Laser alignment of dioxirane at 500 GW/cm²

Treat dioxirane (SMILES C1OO1) as a rigid rotor with polarizabilities 3.31, 3.46 and 2.81 Å³ along its principal axes of inertia a, b and c (B3LYP/def2-SVPD), in a linearly polarized, nonresonant laser. With no angular momentum about the polarization, a state is a function of the polarization's direction n = (x, y, z) in that frame. In GHz, with L = −i n×∇ on the unit sphere, rounded rotational constants, a coupling of 0.3163 per Å³·GW/cm² and an isotropic shift dropped,

H = 28.8 L_x² + 25.8 L_y² + 15.1 L_z² − 79x² − 103y².

Ignoring nuclear spin, bound the ground level E, the distance δ to the lowest level that is odd under n → −n, and the alignment ⟨y²⟩. All claims are about this model, not about experiment.

Bounds, including derived ones, are rounded outwards (lower ones down, upper ones up). Percentages come from the printed numbers.

Write X = x², Y = y² and Z = z², so that X + Y + Z = 1. Since ‖(iL_x − w·yz)ψ‖² ≥ 0, L_x² ≥ w(Z − Y) − w²YZ for any real w, and cyclically for the other axes. The choices w = (−1.104, 0.765, 0.524) give

28.8 L_x² ≥ −31.7952(Z − Y) − 35.1019008YZ,
25.8 L_y² ≥ 19.737(X − Z) − 15.098805ZX,
15.1 L_z² ≥ 7.9124(Y − X) − 4.1460976XY,

so H ≥ U ≈ −67.175X − 63.292Y − 51.532Z − 35.102YZ − 15.099ZX − 4.146XY. A quadratic on a triangle is lowest at a corner, or at a stationary point of an edge or of the inside. The corners give −67.175, −63.292 and −51.532, and the stationary points −67.173 at (0, 0.668, 0.332), −67.180 at (0.968, 0.032, 0) and −67.173 at (0.01, 0.661, 0.329). Hence E ≥ −67.18, where the potential alone gives −103.

The table shows what each square is worth, with the other w's optimized again. If the w's add to zero, U is the local energy of the exponential of a quadratic form, as in Barta's method. Slack is the distance to the best upper bound below, −65.014613, relative to the zero-point energy 38.0.

choice | bound | slack
all three free | −67.18 | 5.7%
sum zero: (−1.129, 0.695, 0.434) | −67.63 | 6.9%
without 28.8 L_x² | −79.3 | 38%
without 25.8 L_y² | −72.55 | 20%
without 15.1 L_z² | −69.97 | 13%

From above, a constant has energy −182/3, so E ≤ −60.66, too high by 11% of the zero-point energy. To converge, keep the spherical harmonics of one parity up to degree J (Ritz's upper bound), and among the rest replace the potential by −103. That lowers H and leaves only degree J + 2 coupled, while higher degrees lie above 15.1(J + 4)(J + 5) − 103.

J (even, odd) | E | odd level | δ | time
0, 1 | [−66.8, −60.6] | [−35.6, −33.6] | [25.0, 33.2] | 10 ms
2, 3 | [−65.018, −64.990] | [−35.2300, −35.2262] | [29.760, 29.792] | 10 ms
4, 5 | [−65.014636, −65.014613] | [−35.2296991, −35.2296974] | [29.7849, 29.7850] | 10 ms

This passes the three squares at J = 0. Without the laser δ would be 40.9, so it is now 0.73 of that. E is concave in the coefficient 103 of −y², with slope −⟨y²⟩. It is at least −64.6081 at 102 and −65.423 at 104, and at most −65.0146 midway. So (−64.6081 + 65.0146)/1 ≤ ⟨y²⟩ ≤ (−65.0146 + 65.423)/1, and the b axis of dioxirane has 0.4065 ≤ ⟨y²⟩ ≤ 0.4084. The last Ritz state has means (0.342, 0.407, 0.251) for (X, Y, Z), uncertified.

Gaps and ratios use the printed bounds unless stated. Intermediate decimals and uncertified values are each rounded from full precision.